Electron capture from hydrogen (n = 2) into Al¹²⁺ (n = 16)

An electron in ℝ³ has H = −½Δ − 13/r_A − 1/r_B in atomic units, with A and B fixed R apart. In ξ = (r_A+r_B)/R and η = (r_B−r_A)/R, the level 17vσ of AlH¹³⁺ has axial angular momentum m = 0, no node in ξ and 16 nodes in η, and 18wσ has one more in η (the names are those of the united atom). How close do their energies E come for 50 ≤ R ≤ 65?

Bounds are rounded outwards (lower ones down, upper ones up). Percentages and the tables' bounds on the gap come from the printed numbers.

A's n = 16 parabolic state with n₁ = 0, n₂ = 15 has E ≈ −0.3301 − 1/R − 360/(13R²) − 829.3/R³, and B's n = 2 state with n₂ = 1 has E ≈ −1/8 − 13/R − 39/R² − 78/R³. To order 1/R these uncertified curves meet at 12/(105/512) = 58.5, and with all their terms at 58.4. Their combinations have 15 + 1 = 16 or 17 nodes in η.

With E = −2p²/R², 2r_Ar_B(H−E) is the sum of X = −∂(ξ²−1)∂ + p²(ξ²−1) − 14Rξ on ξ > 1 and Y = −∂(1−η²)∂ + p²(1−η²) − 12Rη on |η| < 1. Both levels use X's lowest eigenvalue α, with Y's 17th or 18th β. Those never coincide, so 17vσ and 18wσ can't cross. As α + β grows with p and vanishes at a level, the level is above a trial energy exactly when α + β > 0 there. On Laguerre and Legendre series, X and Y are diagonal plus a sum of squares. Dropping the squares beyond a cut gives exact floors under α and β, and zeroing the coefficients beyond it gives ceilings.
At R = 57.3 and p = 24.55, 17vσ has α ≤ −771.9 and β ≤ 771.3, so α + β ≤ −0.6, and 18wσ has α ≥ −772 and β ≥ 773, so α + β ≥ 1. In Y, 602.7(1−η²) − 687.6η crests at η = −0.57 with the value 798.8, 27.5 above 17vσ's β ≈ 771.3, so the electron has to tunnel from B to A.

At 57.3, cuts at N Laguerre and L Legendre terms give:
N | L | 17vσ | 18wσ | apart by at least | time
3 | 33 | [−0.690, −0.366] | [−0.583, −0.341] | overlap | 60 ms
4 | 36 | [−0.464, −0.366] | [−0.410, −0.355] | overlap | 70 ms
4 | 39 | [−0.3727, −0.3669] | [−0.3663, −0.3638] | 0.0006 | 70 ms
4 | 42 | [−0.36817, −0.36776] | [−0.36558, −0.36527] | 0.00218 | 80 ms
4 | 46 | [−0.36789, −0.36784] | [−0.36541, −0.36533] | 0.00243 | 80 ms
5 | 46 | [−0.36785, −0.36784] | [−0.36534, −0.36533] | 0.0025 | 80 ms

From 50 to 65 the two trade places. The last column has each one's probability (uncertified) of being on B's side of the crest in Y's potential.
R | 17vσ | 18wσ | gap ≤ | on B
50 | [−0.405, −0.404] | [−0.380, −0.379] | 0.026 | 0.88, 0.13
55 | [−0.3779, −0.3778] | [−0.3701, −0.3700] | 0.0079 | 0.88, 0.11
56.5 | [−0.3709, −0.3708] | [−0.3673, −0.3672] | 0.0037 | 0.74, 0.25
57.3 | [−0.367844, −0.367843] | [−0.365339, −0.365338] | 0.00251 | 0.37, 0.62
58 | [−0.3662, −0.3661] | [−0.3629, −0.3628] | 0.0034 | 0.10, 0.89
59 | [−0.3646, −0.3645] | [−0.3588, −0.3587] | 0.0059 | 0.02, 0.97
65 | [−0.359, −0.358] | [−0.336, −0.335] | 0.024 | <0.01, 0.99

A table says nothing between its rows, but the product RE falls as R grows, by the virial theorem. So on a stretch [x, y] the gap is at least (y × 18wσ's floor at y − x × 17vσ's ceiling at x)/y. For instance,
on [61.5, 65], (61.5×0.361 − 65×0.336)/65 ≥ 0.00556;
on [59.6, 61.5], (59.6×0.363 − 61.5×0.349)/61.5 ≥ 0.00278;
on [58.6, 59.6], (58.6×0.3651 − 59.6×0.3563)/59.6 ≥ 0.00267;
on [57.44, 57.69], (57.44×0.3674 − 57.69×0.3641)/57.69 ≥ 0.00170;
on [57.22, 57.44], (57.22×0.368 − 57.44×0.3649)/57.44 ≥ 0.00169;
on [56.98, 57.22], (56.98×0.3689 − 57.22×0.3656)/57.22 ≥ 0.00175;
on [52.5, 55], (52.5×0.3908 − 55×0.3701)/55 ≥ 0.00293;
on [50, 52.5], (50×0.404 − 52.5×0.375)/52.5 ≥ 0.00976.
13 stretches prove a gap of at least 0.00150, 26 stretches (1.4 s) prove 0.00230, and 56 stretches (3.5 s) prove 0.00247. So the least gap is in [0.00247, 0.00251], which fixes it to 1.6%; its top end is 2.0% of hydrogen's n = 2 binding energy.

The slopes of the two series differ by 12/R² + 22.6/R³ − 2254/R⁴ = 0.00357 at R = 57.3. With that, Landau–Zener theory (no bound) gives even odds of capture in one passage at the radial speed π(0.00251)²/(2 ln 2 × 0.00357) = 0.0040.